A particle in a wavy disc with the harmonics 1, 3 and 4

A hard wall follows (0.8ρ cos t, ρ sin t), with ρ = 1 + 0.3 cos t − 0.1 cos 3t + 0.05 cos 4t. Bound the lowest eigenvalue λ of the continuum −∇² inside.

Bounds, including those on the sums u and v, are rounded outwards (lower ones down, upper ones up). Percentages come from the printed bounds.

The area is 0.841π, so Faber–Krahn gives λ ≥ 6.876. In polar coordinates, these two sums solve −∇²ψ = k²ψ exactly, for k = 2.66 and 2.83:

u = J₀(2.66r) + 0.72 J₁(2.66r) cos θ − 0.14 J₂(2.66r) cos 2θ − J₃(2.66r) cos 3θ + 1.8 J₄(2.66r) cos 4θ − 1.9 J₅(2.66r) cos 5θ
v = J₀(2.83r) + 0.81 J₁(2.83r) cos θ + 0.05 J₂(2.83r) cos 2θ − J₃(2.83r) cos 3θ + 1.5 J₄(2.83r) cos 4θ − 1.5 J₅(2.83r) cos 5θ

Along the part of the wall that symmetry doesn't repeat, with each term rounded to three decimals and left out if that gives zero:

t | r, θ | u on the wall | v on the wall
0° | 1.000, 0.0° | −0.125 + 0.327 − 0.065 − 0.247 + 0.163 − 0.049 = 0.004 | −0.197 + 0.324 + 0.024 − 0.278 + 0.165 − 0.050 = −0.012
15° | 1.014, 18.5° | −0.141 + 0.302 − 0.052 − 0.143 + 0.047 + 0.002 = 0.015 | −0.213 + 0.297 + 0.019 − 0.161 + 0.047 + 0.002 = −0.009
30° | 1.055, 35.8° | −0.188 + 0.238 − 0.021 + 0.082 − 0.155 + 0.062 = 0.018 | −0.255 + 0.226 + 0.008 + 0.092 − 0.156 + 0.063 = −0.022
45° | 1.116, 51.3° | −0.250 + 0.158 + 0.015 + 0.273 − 0.208 + 0.018 = 0.006 | −0.309 + 0.140 − 0.005 + 0.302 − 0.209 + 0.018 = −0.063
60° | 1.169, 65.2° | −0.295 + 0.090 + 0.044 + 0.316 − 0.042 − 0.079 = 0.034 | −0.346 + 0.074 − 0.015 + 0.347 − 0.042 − 0.080 = −0.062
75° | 1.159, 77.9° | −0.287 + 0.046 + 0.062 + 0.192 + 0.171 − 0.080 = 0.104 | −0.340 + 0.039 − 0.022 + 0.211 + 0.171 − 0.081 = −0.022
90° | 1.050, 90.0° | −0.182 + 0.067 + 0.190 = 0.075 | −0.250 − 0.024 + 0.192 = −0.082
105° | 0.866, 102.1° | 0.054 − 0.081 + 0.053 − 0.107 + 0.067 + 0.022 = 0.008 | −0.024 − 0.086 − 0.020 − 0.123 + 0.069 + 0.023 = −0.161
120° | 0.692, 114.8° | 0.317 − 0.176 + 0.029 − 0.101 − 0.007 + 0.007 = 0.069 | 0.249 − 0.197 − 0.011 − 0.118 − 0.008 + 0.008 = −0.077
135° | 0.604, 128.7° | 0.451 − 0.257 + 0.008 − 0.066 − 0.025 − 0.001 = 0.110 | 0.392 − 0.293 − 0.003 − 0.078 − 0.026 − 0.001 = −0.009
150° | 0.611, 144.2° | 0.441 − 0.334 − 0.012 − 0.023 − 0.023 − 0.005 = 0.044 | 0.381 − 0.380 + 0.005 − 0.027 − 0.024 − 0.005 = −0.050
165° | 0.657, 161.5° | 0.371 − 0.396 − 0.033 + 0.052 + 0.010 = 0.004 | 0.306 − 0.447 + 0.013 + 0.061 + 0.011 = −0.056
180° | 0.680, 180.0° | 0.335 − 0.419 − 0.043 + 0.100 + 0.043 + 0.008 = 0.024 | 0.268 − 0.470 + 0.017 + 0.117 + 0.044 + 0.009 = −0.015

A fine grid with a bound on the second derivative proves u ≥ 0.0029 and v ≤ −0.0081 on the whole wall. As v(0) = 1, a nodal domain of v lies inside, so λ ≤ 2.83² = 8.0089. If u were negative somewhere inside, that nodal domain would have the level 2.66², and so by Faber–Krahn an area of at least 0.8173π. For r ≤ 0.2, |Jₘ(x)| ≤ (x/2)ᵐ/m! gives u ≥ J₀(0.532) − 0.201 > 0. The remaining area 0.801π is too small. So u is positive, and by Barta λ ≥ 2.66² = 7.0756. Linear programs for the coefficients, which must leave a margin for the gaps in the grid, give:

highest order | lower | upper | gap/upper | time
0 | 4.1 | 16.2 | 75% | 0.3 s
1 | 4.95 | 9.34 | 47% | 0.4 s
2 | 6.12 | 8.70 | 30% | 0.4 s
4 | 6.93 | 8.00 | 13% | 0.6 s
7 | 7.27 | 7.67 | 5.2% | 0.8 s
11 | 7.37 | 7.58 | 2.8% | 1.2 s
17 | 7.40 | 7.55 | 2.0% | 1.9 s

The best lower bound, 7.40, beats Faber–Krahn by 7.6%.